An electron in a nanocrystal of tetrahedral symmetry with 14 facets

In nm, the crystal is cut out by x ≤ 3, x + y − z ≤ 7 and x + y + z ≤ 8, with their images under permutations of x, y and z and changes of two signs. Bound the lowest eigenvalue λ of the continuum −∇² with hard walls, and the confinement energy 38.1λ/m meV for an effective mass of m = 0.1 electron masses.

Bounds are rounded outwards (lower ones down, upper ones up). Gaps, percentages and energies in meV come from the printed bounds.

facet | copies | corners | area | distance from (0, 0, 0) | copies×area/distance
x = 3 | 6 | (3, −3, −2), (3, −2, −3), (3, 1, −3), (3, 3, −1), (3, 3, 2), (3, 2, 3), (3, −1, 3), (3, −3, 1) | 31 | 3 | 62
x + y − z = 7 | 4 | (3, 1, −3), (1, 3, −3), (3, 3, −1) | 2√3 | 7√3/3 | 24/7
x + y + z = 8 | 4 | (3, 3, 2), (2, 3, 3), (3, 2, 3) | √3/2 | 8√3/3 | 3/4

The volume is 186 + 56/3 + 16/3 = 210, and a ball of that volume has a lower level (Faber–Krahn), so λ ≥ 0.7259. A trial state that is constant on scaled copies of the surface gives λ ≤ π²Σ(area/distance)/(3×volume) ≈ π²×66.179/(3×210.00), at most 1.037.

The section at height z or −z has the area S = 36 for 0 ≤ z ≤ 1, 35 + 2z − z² for 1 ≤ z ≤ 2 and 31 + 6z − 2z² for 2 ≤ z ≤ 3. By Faber–Krahn in the plane it costs at least V = (2.4048255…)²π/S, so the lowest level of −f″ + Vf is a lower bound. With each slab's least V, integrate −f″ + Vf = 0.779f downwards from f(3) = 0:

down to z | largest S | V ≥ | −f′/f
2.8 | 32.12 | 0.565 | 4.99
2.6 | 33.08 | 0.549 | 2.47
2.4 | 33.88 | 0.536 | 1.62
2.2 | 34.52 | 0.526 | 1.18
2 | 35.00 | 0.519 | 0.914
1.8 | 35.36 | 0.513 | 0.727
1.6 | 35.64 | 0.509 | 0.587
1.4 | 35.84 | 0.506 | 0.476
1.2 | 35.96 | 0.505 | 0.385
1 | 36.00 | 0.504 | 0.306
0.8 | 36.00 | 0.504 | 0.236
0.6 | 36.00 | 0.504 | 0.173
0.4 | 36.00 | 0.504 | 0.114
0.2 | 36.00 | 0.504 | 0.057
0 | 36.00 | 0.504 | 0.0019

With no node and f still growing at the middle, λ ≥ 0.779. Among states even under x ↔ y and x ↔ −y, Liu's Crouzeix–Raviart bound (8912 faces) puts the first two levels above 0.758 and 1.4. Given the second, Lehmann–Goerisch turns each Ritz upper bound into a lower one, here with polynomials on 66 tetrahedra:

degree | functions | lower | upper | gap/upper | time
2 | 94 | 0.805 | 0.837 | 3.8% | 20 ms
3 | 309 | 0.8231 | 0.8242 | 0.13% | 30 ms
4 | 724 | 0.823684 | 0.823768 | 0.010% | 80 ms
6 | 2418 | 0.8237326 | 0.8237405 | 0.00096% | 0.6 s

With 0.8237326 ≤ λ ≤ 0.8237405, the energy is 313.842 to 313.846 meV, of which Faber–Krahn proves 88% and the slices 95%. The lowest level that is odd under x ↔ y lies in [1.6478, 1.6493], by the same method, so it is 313.96 to 314.55 meV higher.